The order of the low levels of BeH₂⁴⁺ (triangle with sides R and 3R/2 at 60°, R = 1.25 bohr)

Two electrons move in the continuum around fixed nuclei: H(1) is a distance R from H(2) and Be is 3R/2 from it, at an angle of 60°, where R = 1.25. In atomic units Ĥ = h₁ + h₂ + 1/r₁₂, with h = −∇²/2 − 1/r_H(1) − 1/r_H(2) − 4/r_Be. Energies omit the nuclear repulsion, 1/1.25 + 4/1.654 + 4/1.875 ≈ 5.352. The point group is Cs, with H(1) at (1.16, 0, 0), H(2) at (0.71, −1.17, 0) and Be at (−0.47, 0.29, 0). Levels are numbered 1¹A′, 2¹A′, … in each sector. How much of their order can be proved?

Bounds are rounded outwards (lower ones down, upper ones up). Gaps come from the printed numbers.

The states of h below −1.36 are counted by the eigenvalues above 1 of its Birman–Schwinger kernel. Expanding that in 1518 Sturmians, with a bound on the rest, shows that eigenvalue number 15 is at most 0.97, so there are only 14: 10×a′ + 4×a″. Gaussian orbitals |i⟩ approximate those, and 11×a′ + 4×a″ more allow for correlation. Bounds on their residuals prove h ≥ Σ eᵢ|i⟩⟨i| − 1.36(1 − P), where P projects on all 29. These are the main ones used below, with their radius about the centre of charge, their mean inverse distance from each kind of centre (which shows where they sit) and their e:

orbital | √⟨r²⟩ | ⟨1/r_H(1)⟩ | ⟨1/r_H(2)⟩ | ⟨1/r_Be⟩ | e
1a′ | 0.693 | 0.61 | 0.54 | 4.00 | −9.146
2a′ | 1.20 | 1.18 | 1.00 | 0.89 | −3.847
3a′ | 1.34 | 0.67 | 0.63 | 0.98 | −3.141
1a″ | 1.34 | 0.59 | 0.53 | 1.03 | −3.056
4a′ | 1.7 | 0.43 | 0.40 | 1.05 | −2.805
5a′ | 1.7 | 0.76 | 0.97 | 0.80 | −2.368

Without repulsion a configuration has its bare energy, the sum of its e. A state with an electron outside P is only known to lie above −9.146 − 1.36 = −10.506, a ceiling on every bound from these orbitals. Bazley's projection restores part of the repulsion: by Cauchy–Schwarz, 1/r₁₂ is at least the operator that is (Q r₁₂ Q)⁻¹ on a set Q of configurations and 0 elsewhere, so that replacement lowers every level. Here Q holds all 841 products, and the true Ĥ in the same space gives upper bounds (11 s). Each gap is relative to the level's distance below the one-electron ion at −9.142.

level | leading configuration (uncertified) | its bare energy | lower | upper | gap
1¹A′ | (1a′)² 98% | −9.146 − 9.146 = −18.292 | −16.111 | −15.933 | 2.6%
1³A′ | 1a′ 2a′ 97% | −9.146 − 3.847 = −12.993 | −12.268 | −12.258 | 0.32%
2¹A′ | 1a′ 2a′ 95% | −9.146 − 3.847 = −12.993 | −12.206 | −12.182 | 0.79%
2³A′ | 1a′ 3a′ 94% | −9.146 − 3.141 = −12.287 | −11.475 | −11.463 | 0.52%
3¹A′ | 1a′ 3a′ 89% | −9.146 − 3.141 = −12.287 | −11.423 | −11.402 | 0.93%
1³A″ | 1a′ 1a″ 95% | −9.146 − 3.056 = −12.202 | −11.352 | −11.336 | 0.73%
1¹A″ | 1a′ 1a″ 91% | −9.146 − 3.056 = −12.202 | −11.286 | −11.259 | 1.3%
3³A′ | 1a′ 4a′ 94% | −9.146 − 2.805 = −11.951 | −11.168 | −11.156 | 0.60%
4¹A′ | 1a′ 4a′ 90% | −9.146 − 2.805 = −11.951 | −11.076 | −11.044 | 1.7%
4³A′ | 1a′ 5a′ 92% | −9.146 − 2.368 = −11.514 | −10.863 | −10.829 | 2.0%
5¹A′ | 1a′ 5a′ 87% | −9.146 − 2.368 = −11.514 | −10.803 | −10.745 | 3.6%

The same calculation puts every other level at −10.716 or above, so exactly 6·1 + 5·3 = 21 states lie lower, counting each level's spin and spatial degeneracy. The proved order is 1¹A′ < 1³A′ < 2¹A′ < 2³A′ < 3¹A′ < 1³A″ < 1¹A″ < 3³A′ < 4¹A′ < 4³A′ < 5¹A′.

Separate Temple–Lehmann bounds with correlated Gaussians narrow 1¹A′ to [−15.9429889, −15.9429652], 1³A′ to [−12.259363, −12.258899] and 1³A″ to [−11.339365, −11.338719].

Where one configuration makes up at least half of both a triplet and a singlet of the same symmetry, the best of these enclosures test Hund's rule. The means are those of the pure configuration in each spin:

configuration | levels | ⟨r₁₂⟩ | ⟨1/r₁₂⟩ | singlet − triplet | lower level
1a′ 2a′ | 1³A′, 2¹A′ | 1.51, 1.47 | 0.772, 0.887 | [0.052899, 0.077363] | triplet
1a′ 3a′ | 2³A′, 3¹A′ | 1.35, 1.29 | 0.891, 1.02 | [0.040, 0.073] | triplet
1a′ 1a″ | 1³A″, 1¹A″ | 1.30, 1.23 | 0.927, 1.07 | [0.052719, 0.080365] | triplet
1a′ 4a′ | 3³A′, 4¹A′ | 1.41, 1.37 | 0.848, 1.02 | [0.080, 0.124] | triplet
1a′ 5a′ | 4³A′, 5¹A′ | 1.89, 1.86 | 0.688, 0.794 | [0.026, 0.118] | triplet